Free energy of a mixed-spin Heisenberg cluster on a ring of 5

Quantum spins a, c, e of size 5/2 and b, d of size 1/2 have H = ΣJ S·S′ = a·b + b·c + c·d + d·e − a·e. With ħ and Boltzmann's constant 1, bound F = −T ln Z at T = 3.

Bounds are rounded outwards (lower ones down, upper ones up), and the gaps between them come from the printed numbers.

There are 6³ × 2² = 864 states. With X = S(S + 1) = 35/4 and 3/4, the means mₙ of Hⁿ over them are m₁ = 0, m₂ = ΣJ²XX′/3 = (4×(3/4)×(35/4) + (35/4)²)/3 = 1645/48 and, with no triangles, m₃ = −ΣJ³XX′/6 = −(4×(3/4)×(35/4) − (35/4)²)/6 = 805/96. Exact integer traces give the next ones as 659085/256, 241745/256, 1054026715/4096, 389417665/8192.

Adding angular momenta, b·(a + c) ≥ −3, −a·e ≥ −25/4 and d·(c + e) ≥ −3, so H ≥ −49/4. Likewise b·(a + c) ≤ 5/2, −a·e ≤ 35/4 and d·(c + e) ≤ 5/2, so H ≤ 55/4.

Z/864 is the mean over the spectrum of φ(x) = exp(−(1/3)x), whose derivatives alternate in sign. A Gauss, Radau or Lobatto rule replaces the spectrum by a few weighted nodes with the same first K moments. It fixes none, one or both of those two ends as nodes, and the others are the roots of an orthogonal polynomial. By Hermite's remainder it overestimates Z if it has a node at −49/4, and otherwise underestimates it.
K = 2: Radau gives (235/1264) φ(−49/4) + 0.8141 φ(235/84) ≈ 11.033 + 0.320, so F ≥ −27.574.
   Radau gives 0.84655 φ(−329/132) + (329/2144) φ(55/4) ≈ 1.9430 + 0.0016, so F ≤ −22.279.
K = 3: Lobatto gives 0.11835 φ(−49/4) + 0.79475 φ(59/184) + 0.086902 φ(55/4) ≈ 7.023 + 0.714 + 0.001, so F ≥ −26.424.
   Gauss, from the roots of 2256x² − 552x − 77315, gives 0.510447 φ(−5.73307) + 0.4896 φ(5.978) ≈ 3.4506 + 0.0667, so F ≤ −24.057.
K = 4: Radau, from the roots of 153136x² − 681672x − 3445865, gives 0.06463 φ(−49/4) + 0.590791 φ(−3.01412) + 0.3446 φ(7.466) ≈ 3.835 + 1.614 + 0.029, so F ≥ −25.387.
   Radau, from the roots of 273296x² + 945448x − 6842955, gives 0.3786 φ(−7.024) + 0.5778 φ(3.565) + 0.04363 φ(55/4) ≈ 3.936 + 0.176 + 0.0004, so F ≤ −24.526.
K = 5: Lobatto, from the roots of x² − 1.032x − 23.60, gives 0.04804 φ(−49/4) + 0.4886 φ(−4.369) + 0.4370 φ(5.401) + 0.02638 φ(55/4) ≈ 2.851 + 2.096 + 0.072 + 0.0003, so F ≥ −25.125.
   Gauss, from the roots of x³ − 0.019312x² − 75.119x − 7.7236, gives 0.22645 φ(−8.6055) + 0.54387 φ(−0.10284) + 0.2297 φ(8.728) ≈ 3.9879 + 0.5628 + 0.0125, so F ≤ −24.838.
K = 6: Radau, from the roots of x³ − 5.8613x² − 49.114x + 123.73, gives 0.03451 φ(−49/4) + 0.3511 φ(−5.933) + 0.4570 φ(2.166) + 0.1574 φ(9.628) ≈ 2.048 + 2.537 + 0.222 + 0.006, so F ≥ −24.999.
   Radau, from the roots of x³ + 4.4273x² − 59.736x − 119.06, gives 0.16112 φ(−9.4250) + 0.4990 φ(−1.846) + 0.3234 φ(6.844) + 0.01645 φ(55/4) ≈ 3.729 + 0.923 + 0.033 + 0.0002, so F ≤ −24.917.

Twenty traces took 0.2 s. Gaps are relative to −T ln 864 − F, which is 4.68 at the last row's midpoint, and K = 11 is skipped.
K | F ≥ | F ≤ | gap
6 | −24.999 | −24.917 | 1.8%
7 | −24.978 | −24.957 | 0.45%
8 | −24.9690 | −24.9645 | 0.096%
9 | −24.96777 | −24.96690 | 0.019%
10 | −24.96732 | −24.96716 | 0.0034%
12 | −24.9672412 | −24.9672372 | 8.5×10⁻⁵%
For the lower bound at K = 6, the bond-by-bond floor −53/4 gives −25.018, and the floor −12.13 from a certified diagonalization gives −24.997.

The susceptibility has χT = tr M²e^(−H/T)/Z, with M = ΣSᶻ. The same rules bound that trace, on the spectrum weighted by M², and it is divided by the opposite bound on Z. The mean of M² over all states is ΣX/3 = 37/4, that of M²H is (2/9)ΣJXX′ = −805/72, and higher powers of H give 176435/576, −398195/576, 640165435/27648. With K = 12:
T | F ≥ | F ≤ | χT ≥ | χT ≤
12 | −82.536 | −82.535 | 10.113 | 10.114
6 | −43.236 | −43.235 | 10.775 | 10.776
3 | −24.968 | −24.967 | 11.634 | 11.635
3/2 | −17.302 | −17.300 | 12.93 | 12.96
3/4 | −14.39 | −14.34 | 13.94 | 15.35